Weighted Anderson clusters for the spin-(3/2, 1) Heisenberg ladder with unequal diagonals

Each cell n ∈ ℤ has spins aₙ and bₙ of lengths 3/2 and 1 (ħ = 1), and

H = Σₙ [aₙ·aₙ₊₁ + bₙ·bₙ₊₁ − aₙ·bₙ + 2 aₙ·bₙ₊₁ + 0.5 bₙ·aₙ₊₁].

Bound the ground-state energy per cell, e, by sharing each coupling among its copies in a finite cluster, equally and then optimally.

Gaps and percentage ranges come from the printed, rounded bounds, and the ranges are rounded outwards (lower ends down, upper ends up).

If the translates of K add up to H, then e is at least K's lowest level. All bounds are verified and rounded outwards. On the consecutive sites a₁, b₁, a₂, b₂ (written a₁…b₂), equal shares give

K = a₁·a₂ + b₁·b₂ − (1/2) (a₁·b₁ + a₂·b₂) + 2 a₁·b₂ + (1/2) b₁·a₂.

For total spin 0, with a₁ + b₁ of length ½, 3/2 or 5/2, the matrix is [[13/6, 5√2/12, 0], [5√2/12, −187/60, 3√6/20], [0, 3√6/20, −113/10]]. The lowest sectors of K begin at −11.317 for total spin 0 (3 multiplets), −10.406 for 1 (7), −8.516 for 2 (8) and −5.456 for 3 (6). The lowest is a root of 16λ³ + 196λ² + 56λ − 1279. So e ≥ −11.317.

On a₁…a₃, equal shares give

K = (1/2) (a₁·a₂ + a₂·a₃) + b₁·b₂ − (1/2) (a₁·b₁ + a₂·b₂) + 2 a₁·b₂ + (1/4) (b₁·a₂ + b₂·a₃).

The lowest sectors of K begin at −9.555 for total spin ½ (15 multiplets), −10.61004 for 3/2 (24), −9.253 for 5/2 (24) and −7.302 for 7/2 (18). So e ≥ −10.611.

The lowest multiplet has ⟨a₁·a₂⟩ = −2.69 and ⟨a₂·a₃⟩ = −2.90; ⟨a₁·b₁⟩ = 1.47 and ⟨a₂·b₂⟩ = 1.41; ⟨b₁·a₂⟩ = −1.80 and ⟨b₂·a₃⟩ = −1.37. To first order, moving part of a positive coupling to a copy with a higher mean, or of a negative coupling to a copy with a lower mean, raises the level, though the joint optimum need not follow this for every copy. Optimizing and rounding gives

K = 0.9 a₁·a₂ + 0.1 a₂·a₃ + b₁·b₂ − 1.9 a₁·b₁ + 0.9 a₂·b₂ + 2 a₁·b₂ − 0.4 b₁·a₂ + 0.9 b₂·a₃.

The lowest sectors of K begin at −9.332 for total spin ½, −10.4733 for 3/2, −10.459 for 5/2 and −10.163 for 7/2. So e ≥ −10.474. This cluster's −10.470 in the table below uses the shares before rounding.

Matrix-product states of bond dimension χ give e ≤ −8.961 (χ = 2), −9.513 (χ = 4), −9.705 (χ = 8), −9.742 (χ = 16), −9.751 (χ = 32) and −9.753 (χ = 48). For 7 of the 9 clusters tried, picked by their results, the table has the lower bound with equal shares, that level's total spin, and the bound with optimized shares. A gap is the distance to −9.753 as a fraction of |e| ≈ 9.753.

cluster | spins | states | equal shares | total spin | gap | optimized | gap | time
a₁…b₂ | 4 | 144 | −11.317 | 0 | 16% | −11.317 | 16% | 0.02 s
a₁…a₃ | 5 | 576 | −10.611 | 3/2 | 8.8% | −10.470 | 7.4% | 0.1 s
a₁…b₃ | 6 | 1728 | −10.084 | 5/2 | 3.4% | −10.079 | 3.3% | 0.3 s
b₁…a₄ | 6 | 1728 | −10.779 | ½ | 11% | −10.470 | 7.4% | 0.3 s
a₁…a₄ | 7 | 6912 | −10.244 | 1 | 5.0% | −10.076 | 3.3% | 0.9 s
a₁…b₄ | 8 | 20736 | −10.157 | 0 | 4.1% | −10.064 | 3.2% | 4 s
b₁…a₅ | 8 | 20736 | −10.415 | 0 | 6.8% | −10.076 | 3.3% | 8 s

So −10.064 ≤ e ≤ −9.753. The lower bound comes from the row a₁…b₄, whose shares are listed below. On b₁…a₄ optimizing gains 0.309. With the rest kept equal, reweighting aₙ·aₙ₊₁ and bₙ·bₙ₊₁ alone recovers 58% of the unrounded gain; aₙ·bₙ alone, under 0.1%; bₙ·aₙ₊₁ alone, 7% (separate gains need not add up).

On a₁…b₄, the rounded shares below, listed from left to right, prove e ≥ −10.064. At the optimum, some state of the lowest level gives all copies of a term one mean. The means are uncertified.

term | copies' means at equal shares | new shares | common mean at the optimum | trial state
aₙ·aₙ₊₁ | −2.73, −2.39, −2.84 | 0.5, 0.5, 0 | −2.628 | −2.513
bₙ·bₙ₊₁ | −1.24, −1.05, −1.17 | 0.43, 0.5, 0.07 | −1.140 | −1.092
aₙ·bₙ | 1.48, 1.46, 1.45, 1.48 | −0.08, −0.1, −0.38, −0.44 | 1.468 | 1.456
aₙ·bₙ₊₁ | −2.08, −1.94, −2.07 | 0.83, 0.81, 0.36 | −2.016 | −1.981
bₙ·aₙ₊₁ | −1.77, −1.38, −1.74 | 0.28, 0.35, −0.13 | −1.593 | −1.460

The classical energy is −8.5, so fluctuations deepen it by 14.7 to 18.4%. Linear spin-wave theory gives −9.6767, above [−10.064, −9.753].

With coupling J on bₙ·aₙ₊₁, the cluster a₁…a₃ has these rounded best shares. The upper bounds use χ ≤ 16.

J | equal-share bound | shares of aₙ·aₙ₊₁ | aₙ·bₙ | bₙ·aₙ₊₁ | e ≥ | e ≤
0.25 | −10.223 | 0.9, 0.1 | −1.8, 0.8 | −0.5, 0.75 | −10.086 | −9.389
0.75 | −11.015 | 0.75, 0.25 | −2, 1 | −0.25, 1 | −10.880 | −10.116
1 | −11.434 | 0.75, 0.25 | −2.2, 1.2 | −0.15, 1.15 | −11.294 | −10.508
1.5 | −12.310 | 0.6, 0.4 | −2.4, 1.4 | 0.1, 1.4 | −12.181 | −11.337